Is there a bond in the 4fδu state of an electron and the charges 1.2 and 1.2?

An electron in ℝ³ has H = −½Δ − 1.2/r_A − 1.2/r_B in atomic units, with A and B fixed R apart. In ξ = (r_A+r_B)/R and η = (r_B−r_A)/R, the level that becomes 4f in the united atom, 4fδu, has axial angular momentum m = 2, no node in ξ and one node in η. With its energy E(R), does W = E + 1.44/R have a well, or dip under its limit at infinite R?

Bounds are rounded outwards (lower ones down, upper ones up), with R²E rounded down and distances after "good to" up. The percentage and the limit on t come from the printed numbers, and are rounded down.

At large R, 4fδu becomes the antisymmetric pair of n = 3 parabolic states with n₁ = 0, n₂ = 0, at −2/25. There W ≈ −2/25 + 6/(25R) + 30/R³ (uncertified), which repels at long range through the charges 1.2 and 0.2 of the fragments.

With E = −2p²/R², 2r_Ar_B(H−E) is the sum of X = −∂(ξ²−1)∂ + 4/(ξ²−1) + p²(ξ²−1) − 2.4Rξ on ξ > 1 and Y = −∂(1−η²)∂ + 4/(1−η²) + p²(1−η²) on |η| < 1. X's lowest eigenvalue α and Y's second β grow with p and cancel at the level, so 4fδu lies above a trial energy exactly when α + β > 0 there. On Laguerre and Legendre series, X and Y are diagonal plus a sum of squares. Dropping the squares beyond a cut gives exact floors under α and β, and zeroing the coefficients beyond it gives ceilings. At R = 30, cuts at N Laguerre and L Legendre terms of the right parity give:
N | L | W ≥ | W ≤ | above −2/25?
2 | 2 | −0.12846 | −0.06919 | undecided
2 | 3 | −0.07427 | −0.07115 | yes
2 | 4 | −0.07160 | −0.07126 | yes
3 | 4 | −0.07135 | −0.07129 | yes

By the virial theorem the product RE falls as R grows, with slope −⟨−½Δ⟩. So a floor under E at R keeps W ≥ −2/25 inwards as far as (RE + 1.44)/(−2/25). From R = 30:
E(30) ≥ −0.1194, so RW ≥ 30×(−0.1194) + 1.44 = −2.142, good to 26.8.
E(26.8) ≥ −0.124, so RW ≥ 26.8×(−0.124) + 1.44 = −1.8832, good to 23.6.
E(23.6) ≥ −0.13, so RW ≥ 23.6×(−0.13) + 1.44 = −1.628, good to 20.4.
E(20.4) ≥ −0.136, so RW ≥ 20.4×(−0.136) + 1.44 = −1.3344, good to 16.7.
E(16.7) ≥ −0.145, so RW ≥ 16.7×(−0.145) + 1.44 = −0.9815, good to 12.3.
E(12.3) ≥ −0.158, so RW ≥ 12.3×(−0.158) + 1.44 = −0.5034, good to 6.3.
E(6.3) ≥ −0.175, so RW ≥ 6.3×(−0.175) + 1.44 = 0.3375, which isn't negative.
These 7 steps (20 ms) prove W ≥ −2/25 for all R ≤ 30. They exclude neither a well above −2/25 nor one beyond 30. The 0.24/R alone would allow steps of 0.24/(2/25) ≈ 3; the first is 3.2, and the shortest but the last 3.2.

As the lowest level of its symmetry, 4fδu also has a concave R²E, since in lengths scaled by R it is the minimum of expectation values that are linear in R. So its chords are floors, and 4 of them (with coefficients shown rounded) do the same work:
0 to 5: R²E from 0 to −4.44, so W ≥ 0.552/R ≥ 0.110400
5 to 10: R²E from −4.44 to −16.43, so W ≥ 7.55/R² − 0.958/R ≥ −0.020300
10 to 20: R²E from −16.43 to −54.53, so W ≥ 21.67/R² − 2.37/R ≥ −0.064801
20 to 30: R²E from −54.53 to −107.38, so W ≥ 51.17/R² − 3.845/R ≥ −0.072230

At R = 30, E ≤ −0.119301 lies at least 0.0393 under −2/25, which is at least 81.8% of the repulsion 1.44/30. Multiplying both charges by t and dividing R by t multiplies E by t² and the repulsion by t³, so 4fδu would dip under its limit for t < 0.818.